A one-dimensional mixture of three Bose gases with contact repulsion

Spinless particles fill an infinite line, with ħ = 1, total density 1 and pair potentials λc δ(x − x′). We bound the ground-state energy per particle, E, at λ = 0.05, 0.2, 1 and 2.

Species | Density | Mass | c with A | c with B | c with C
A (boson) | 0.5 | 1 | 8 | 8 | 3
B (boson) | 0.2 | 1 | 8 | 8 | 1
C (boson) | 0.3 | 1 | 3 | 1 | 3

Bounds on E and e(γ) are rounded outwards (lower ones down, upper ones up). Gaps come from the printed numbers.

A Lieb–Liniger gas of density n, inverse mass μ and coupling g has the energy density μn³e(γ)/2, with γ = g/(μn). Here e rises from γ at weak coupling to π²/3, and is enclosed from its integral equation, at the unrounded γ. The lowest state of any symmetry is bosonic, so this is a lower bound for any set of species that share μ and g. Split H into such pieces, where the μ's of those that hold a species add to at most its 1/mass, and the g's of those that hold a pair to at most its λc. The pieces' energies add to a lower bound.

λ | Piece | n | μ | g | γ | e(γ) ≥ | Energy
0.05 | ABC | 1 | 0.17 | 0.05 | 0.294 | 0.2319 | 0.01971
0.05 | AB | 0.7 | 0.55 | 0.25 | 0.649 | 0.4542 | 0.04284
0.05 | AC | 0.8 | 0.279 | 0.1 | 0.448 | 0.3336 | 0.02383
0.05 | B | 0.2 | 0.28 | 0.1 | 1.79 | 0.9733 | 0.00109
So E ≥ 0.0874. Unused coupling: AB 0.1.
0.2 | ABC | 1 | 0.18 | 0.2 | 1.11 | 0.6923 | 0.06231
0.2 | AB | 0.7 | 0.54 | 1 | 2.65 | 1.254 | 0.11613
0.2 | AC | 0.8 | 0.28 | 0.4 | 1.79 | 0.9733 | 0.06977
0.2 | B | 0.2 | 0.28 | 0.4 | 7.14 | 2.058 | 0.00230
So E ≥ 0.2505. Unused coupling: AB 0.4.
1 | ABC | 1 | 0.27 | 1 | 3.70 | 1.521 | 0.2053
1 | AB | 0.7 | 0.44 | 5.1 | 16.6 | 2.627 | 0.1982
1 | AC | 0.8 | 0.29 | 1.89 | 8.15 | 2.160 | 0.1604
1 | B | 0.2 | 0.29 | 1.9 | 32.8 | 2.923 | 0.0034
1 | C | 0.3 | 0.44 | 0.11 | 0.833 | 0.5547 | 0.0033
So E ≥ 0.570. Unused coupling: AA 0.01, AB 1.9, AC 0.11.
2 | ABC | 1 | 0.38 | 2 | 5.26 | 1.811 | 0.3441
2 | AB | 0.7 | 0.27 | 10 | 52.9 | 3.054 | 0.1414
2 | AC | 0.8 | 0.35 | 3.8 | 13.6 | 2.512 | 0.2251
2 | B | 0.2 | 0.35 | 4 | 57.1 | 3.071 | 0.0043
2 | C | 0.3 | 0.27 | 0.2 | 2.47 | 1.202 | 0.0044
So E ≥ 0.719. Unused coupling: AA 0.2, AB 4, AC 0.2.

From above, a group of species shares one Lieb–Liniger wavefunction, with μ averaged over its particles and g over its pairs. Groups that overlap are independent, and add the mean field λc n n′ for each two of their species. Separate domains divide the line; n is then the density inside one, and its energy is weighted by its share.

λ | Group | Domain (share) | n | μ | g | γ | e(γ) ≤ | Energy
0.05 | A | 1 (0.62) | 25/31 | 1 | 0.4 | 0.496 | 0.3636 | 0.05912
0.05 | B | 2 (0.38) | 10/19 | 1 | 0.4 | 0.760 | 0.5158 | 0.01429
0.05 | C | 2 (0.38) | 15/19 | 1 | 0.15 | 0.190 | 0.1572 | 0.01470
Mean field adds 0.00789, so E ≤ 0.0960.
0.2 | A | 1 (0.62) | 25/31 | 1 | 1.6 | 1.98 | 1.045 | 0.16991
0.2 | B | 2 (0.38) | 10/19 | 1 | 1.6 | 3.04 | 1.363 | 0.03776
0.2 | C | 2 (0.38) | 15/19 | 1 | 0.6 | 0.760 | 0.5158 | 0.04822
Mean field adds 0.03158, so E ≤ 0.2875.
1 | A | 1 (0.6) | 5/6 | 1 | 8 | 9.60 | 2.282 | 0.3962
1 | B | 2 (0.4) | 0.5 | 1 | 8 | 16.0 | 2.609 | 0.0652
1 | C | 2 (0.4) | 0.75 | 1 | 3 | 4.00 | 1.585 | 0.1337
Mean field adds 0.1500, so E ≤ 0.746.
2 | A | 1 (0.58) | 25/29 | 1 | 16 | 18.6 | 2.688 | 0.4994
2 | B | 2 (0.42) | 10/21 | 1 | 16 | 33.6 | 2.933 | 0.0665
2 | C | 2 (0.42) | 5/7 | 1 | 6 | 8.40 | 2.184 | 0.1671
Mean field adds 0.2857, so E ≤ 1.019.

Method | λ = 0.05 | λ = 0.2 | λ = 1 | λ = 2
E ≥, pieces of one species (0.02 s per λ) | 0.0427 | 0.1104 | 0.206 | 0.231
E ≥, pieces of up to two species (0.06 s) | 0.0811 | 0.2298 | 0.506 | 0.616
E ≥, pieces of up to three species (0.07 s) | 0.0874 | 0.2505 | 0.570 | 0.719
E ≤, all independent | 0.1083 | 0.3725 | 1.517 | 2.852
E ≤, one group | 0.1043 | 0.3299 | 0.902 | 1.170
E ≤, all apart | 0.1203 | 0.3658 | 0.933 | 1.187
E ≤, best grouping | 0.0960 | 0.2875 | 0.746 | 1.019
best gap/upper bound | 9.0% | 13% | 24% | 29%